Six pairs in 12 levels of a Dirac cone, with a coupling of finite range in energy

A grain has 12 twofold levels at ε₁, …, ε₁₂ = 0, 0.5, 1.1, 1.8, 2.6, 3.8, 7.2, 8.4, 9.2, 9.9, 10.5, 11. With b_i† creating a pair in level i and n_i = b_i†b_i = 0 or 1, H = Σ 2ε_i n_i − Σ G_ij b_i†b_j, where G_ij = 1.6 for |i − j| ≤ 2 and 0 beyond. Bound the lowest energy E of 12 electrons that are all paired (924 states).

Bounds are rounded outwards (lower ones down, upper ones up). Gaps come from the printed numbers.

The best single filling of six levels gives E ≤ 19.6 − 9.6 = 10. Second-order perturbation theory lowers that by 1.6²/6.8 + 1.6²/9.2 + 1.6²/9.2 ≈ 0.933, to 9.067, which the bounds below show to be over E. ⟨H⟩ is linear in the positive matrix P_ij = ⟨b_i†b_j⟩ of trace 6, and a single pair's energies are ≥ −4.59, −0.91, 0.81, 2.57, …, so E ≥ 6·(−4.59) = −27.54. Yang's cap of 6·7/12 = 7/2 on P's eigenvalues gives E ≥ (7/2)·(−4.59) + (5/2)·(−0.91) ≥ −18.34.

Projected BCS gives E ≤ 8.688 and diagonalization gives E ≤ 8.629, a gain of 1.371 on the single filling, and gaps are shares of that. Minimizing ⟨H⟩ under more and more conditions that every state obeys (⪰ 0 marks a Gram matrix) gives lower bounds:
(1) P ⪰ 0, ⟨n_i⟩ ≤ 1 and Σ⟨n_i⟩ = 6 (78 moments, 20 ms): E ≥ −20.115, gap 2097%. This optimum has |P(1,2)| = 1.00, above √((1 − ⟨n₁⟩)(1 − ⟨n₂⟩)) = √((1 − 1.00)(1 − 1.00)), which (2) forbids.
(2) Holes, ⟨b_i b_j†⟩ ⪰ 0 (78 moments, 20 ms): E ≥ 8.241, gap 28%.
(3) Positive density matrices for all 66 sets of two levels (144 moments, 0.1 s): E ≥ 8.241, no gain to these digits.
(4) ⟨n_i n_j⟩ ⪰ 0 and Σ_j ⟨n_i n_j⟩ = 6⟨n_i⟩ (144 moments, 0.1 s): E ≥ 8.557, gap 5.3%. This optimum violates (5), with the eigenvalue −0.010 at k = 5.
(5) The 24 matrices ⟨m b_i†b_j + (1 − m) b_j b_i†⟩ ⪰ 0, with m = n_k or 1 − n_k and i, j ≠ k (144 moments, 0.2 s): E ≥ 8.577, gap 3.8%.
(6) Both halves of (5) separately, with Σ_(k≠i,j) ⟨n_k b_i†b_j⟩ = 5 P_ij for i ≠ j (804 moments, 0.5 s): E ≥ 8.587, gap 3.1%.
At (5), dropping (2) gives 8.573, (3) gives 8.243 and (4) gives 8.562.

Some of the moments at some of these optima (uncertified), beside the trial states':
optimum | (1) | (2) | (4) | (6) | projected BCS | diagonalization
⟨n₁⟩ | 1.00 | 1.00 | 1.00 | 1.00 | 1.00 | 1.00
⟨n₃⟩ | 1.00 | 0.99 | 1.00 | 0.99 | 1.00 | 1.00
⟨n₄⟩ | 1.00 | 0.95 | 0.99 | 0.98 | 0.99 | 0.99
⟨n₅⟩ | 1.00 | 0.84 | 0.93 | 0.93 | 0.94 | 0.93
⟨n₆⟩ | 0.87 | 0.71 | 0.85 | 0.84 | 0.84 | 0.85
⟨n₇⟩ | 0.10 | 0.29 | 0.15 | 0.16 | 0.16 | 0.15
⟨n₈⟩ | 0.02 | 0.16 | 0.07 | 0.07 | 0.06 | 0.07
⟨n₉⟩ | 0.003 | 0.05 | 0.01 | 0.02 | 0.01 | 0.01
⟨n₁₀⟩ | 0.0005 | 0.01 | 0.004 | 0.01 | 0.003 | 0.003
⟨n₁₂⟩ | 0.00 | 0.0006 | 0.0001 | 0.0002 | 0.0001 | 0.0001
P(6,1) | 0.94 | 0.01 | 0.004 | 0.005 | 0.004 | 0.004
P(6,5) | 0.94 | 0.21 | 0.09 | 0.10 | 0.10 | 0.09
P(6,7) | 0.29 | 0.40 | 0.25 | 0.27 | 0.29 | 0.27
P(6,8) | 0.15 | 0.32 | 0.25 | 0.23 | 0.19 | 0.21
P(6,12) | 0.002 | 0.02 | 0.01 | 0.01 | 0.01 | 0.01
P's top eigenvalue | 6.00 | 1.60 | 1.23 | 1.25 | 1.23 | 1.22

In all, E is 8.587 to 8.629, with the lower bound from step (6), whose own certificate isn't printed. Other sectors are bounded by separate runs of step (6) and of the trial states. A single electron added to level 7 blocks it and brings ε = 7.2, for an energy of 16.894 to 16.895, while 6 pairs have 8.587 to 8.629 and 7 have 19.856 to 19.950. The first minus the mean of the other two, an odd–even difference, is 2.604 to 2.674, so an unpaired electron in this level costs energy.